A ferromagnet with one antiferromagnetic bond on a graph of six sites and eight bonds

For spins ½, Dᵢⱼ = 1/4 − Sᵢ·Sⱼ projects a pair on its singlet. Up to which K is the polarized state, of energy 0, a ground state?
  (a) H = D₁₂ + D₂₃ + D₂₄ + D₃₅ + D₄₅ + D₄₆ + D₅₆ − K·D₁₃
  (b) H = D₁₂ + D₁₃ + 3D₂₄ + 3D₃₅ + D₄₅ + D₄₆ + D₅₆ − K·D₂₃
  (c) H = D₁₂ + D₁₃ + D₂₃ + 3D₂₄ + D₄₅ + D₄₆ + D₅₆ − K·D₃₅
  (d) H = 2D₁₂ + 2D₁₃ + D₂₃ + D₃₅ + D₄₅ + 2D₄₆ + 2D₅₆ − K·D₂₄

Bounds are rounded outwards (lower ones down, upper ones up).

(a) By the octopus inequality of Caputo, Liggett and Richthammer, a star of positive couplings obeys Σᵢ JᵢDₖᵢ ≥ Σ JᵢJⱼDᵢⱼ/ΣJ, summed over the pairs of its ends, just as a star of conductances equals a mesh. Remove sites 6, 4, 5 and 2 in turn:
  D₄₆ + D₅₆ ≥ (1/2)D₄₅, making (3/2)D₄₅
  D₂₄ + (3/2)D₄₅ ≥ (3/5)D₂₅
  (3/5)D₂₅ + D₃₅ ≥ (3/8)D₂₃, making (11/8)D₂₃
  D₁₂ + (11/8)D₂₃ ≥ (11/19)D₁₃
So H ≥ (11/19 − K)D₁₃, whatever the number of flipped spins.

One flipped spin with amplitudes cᵢ has 2⟨ψ|Dᵢⱼ|ψ⟩ = (cᵢ − cⱼ)². Take the network's voltages, in reverse order: c₁ = 19, c₃ = 0,
  c₂ = (8c₁ + 11c₃)/19 = 8
  c₅ = (5c₃ + 3c₂)/8 = 3
  c₄ = (2c₂ + 3c₅)/5 = 5
  c₆ = (c₄ + c₅)/2 = 4
Then 2⟨ψ|H|ψ⟩ = 11² + 8² + 3² + 3² + 2² + 1² + 1² − 19²K = 209 − 361K. The threshold is exactly K = 11/19 ≈ 0.5789.

Subtracting the mean of c leaves this unchanged, and makes the squared norm 475 − 39²/6 = 443/2. At K = 1, then, the ground-state energy is at least 11/19 − 1 = −8/19 ≥ −0.4211 and at most (209 − 361)/(2·(443/2)) = −152/443 ≤ −0.3431. Numerically (uncertified) it is −0.368.

(b) Remove sites 1, 6, 4 and 5 in turn:
  D₁₂ + D₁₃ ≥ (1/2)D₂₃
  D₄₆ + D₅₆ ≥ (1/2)D₄₅, making (3/2)D₄₅
  3D₂₄ + (3/2)D₄₅ ≥ D₂₅
  D₂₅ + 3D₃₅ ≥ (3/4)D₂₃, making (5/4)D₂₃
So H ≥ (5/4 − K)D₂₃.

The voltages are c₂ = 4, c₃ = 0,
  c₅ = (3c₃ + c₂)/4 = 1
  c₄ = (2c₂ + c₅)/3 = 3
  c₆ = (c₄ + c₅)/2 = 2
  c₁ = (c₂ + c₃)/2 = 2
Then 2⟨ψ|H|ψ⟩ = 2² + 2² + 3·1² + 3·1² + 2² + 1² + 1² − 4²K = 20 − 16K. The threshold is exactly K = 5/4 = 1.25.

The squared norm becomes 34 − 12²/6 = 10. At K = 2, then, the ground-state energy is at least 5/4 − 2 = −3/4 = −0.75 and at most (20 − 32)/(2·10) = −3/5 = −0.6. Numerically it is −0.621.

(c) Remove sites 1, 2, 6 and 4 in turn:
  D₁₂ + D₁₃ ≥ (1/2)D₂₃, making (3/2)D₂₃
  (3/2)D₂₃ + 3D₂₄ ≥ D₃₄
  D₄₆ + D₅₆ ≥ (1/2)D₄₅, making (3/2)D₄₅
  D₃₄ + (3/2)D₄₅ ≥ (3/5)D₃₅
So H ≥ (3/5 − K)D₃₅.

The voltages are c₃ = 5, c₅ = 0,
  c₄ = (3c₅ + 2c₃)/5 = 2
  c₆ = (c₄ + c₅)/2 = 1
  c₂ = (c₃ + 2c₄)/3 = 3
  c₁ = (c₂ + c₃)/2 = 4
Then 2⟨ψ|H|ψ⟩ = 1² + 1² + 2² + 3·1² + 2² + 1² + 1² − 5²K = 15 − 25K. The threshold is exactly K = 3/5 = 0.6.

The squared norm becomes 55 − 15²/6 = 35/2. At K = 1, then, the ground-state energy is at least 3/5 − 1 = −2/5 = −0.4 and at most (15 − 25)/(2·(35/2)) = −2/7 ≤ −0.2857. Numerically it is −0.307.

(d) Remove sites 1, 3, 6 and 5 in turn:
  2D₁₂ + 2D₁₃ ≥ D₂₃, making 2D₂₃
  2D₂₃ + D₃₅ ≥ (2/3)D₂₅
  2D₄₆ + 2D₅₆ ≥ D₄₅, making 2D₄₅
  (2/3)D₂₅ + 2D₄₅ ≥ (1/2)D₂₄
So H ≥ (1/2 − K)D₂₄.

The voltages are c₂ = 8, c₄ = 0,
  c₅ = (3c₄ + c₂)/4 = 2
  c₆ = (c₄ + c₅)/2 = 1
  c₃ = (2c₂ + c₅)/3 = 6
  c₁ = (c₂ + c₃)/2 = 7
Then 2⟨ψ|H|ψ⟩ = 2·1² + 2·1² + 2² + 4² + 2² + 2·1² + 2·1² − 8²K = 32 − 64K. The threshold is exactly K = 1/2 = 0.5.

The squared norm becomes 154 − 24²/6 = 58. At K = 1, then, the ground-state energy is at least 1/2 − 1 = −1/2 = −0.5 and at most (32 − 64)/(2·58) = −8/29 ≤ −0.2758. Numerically it is −0.303.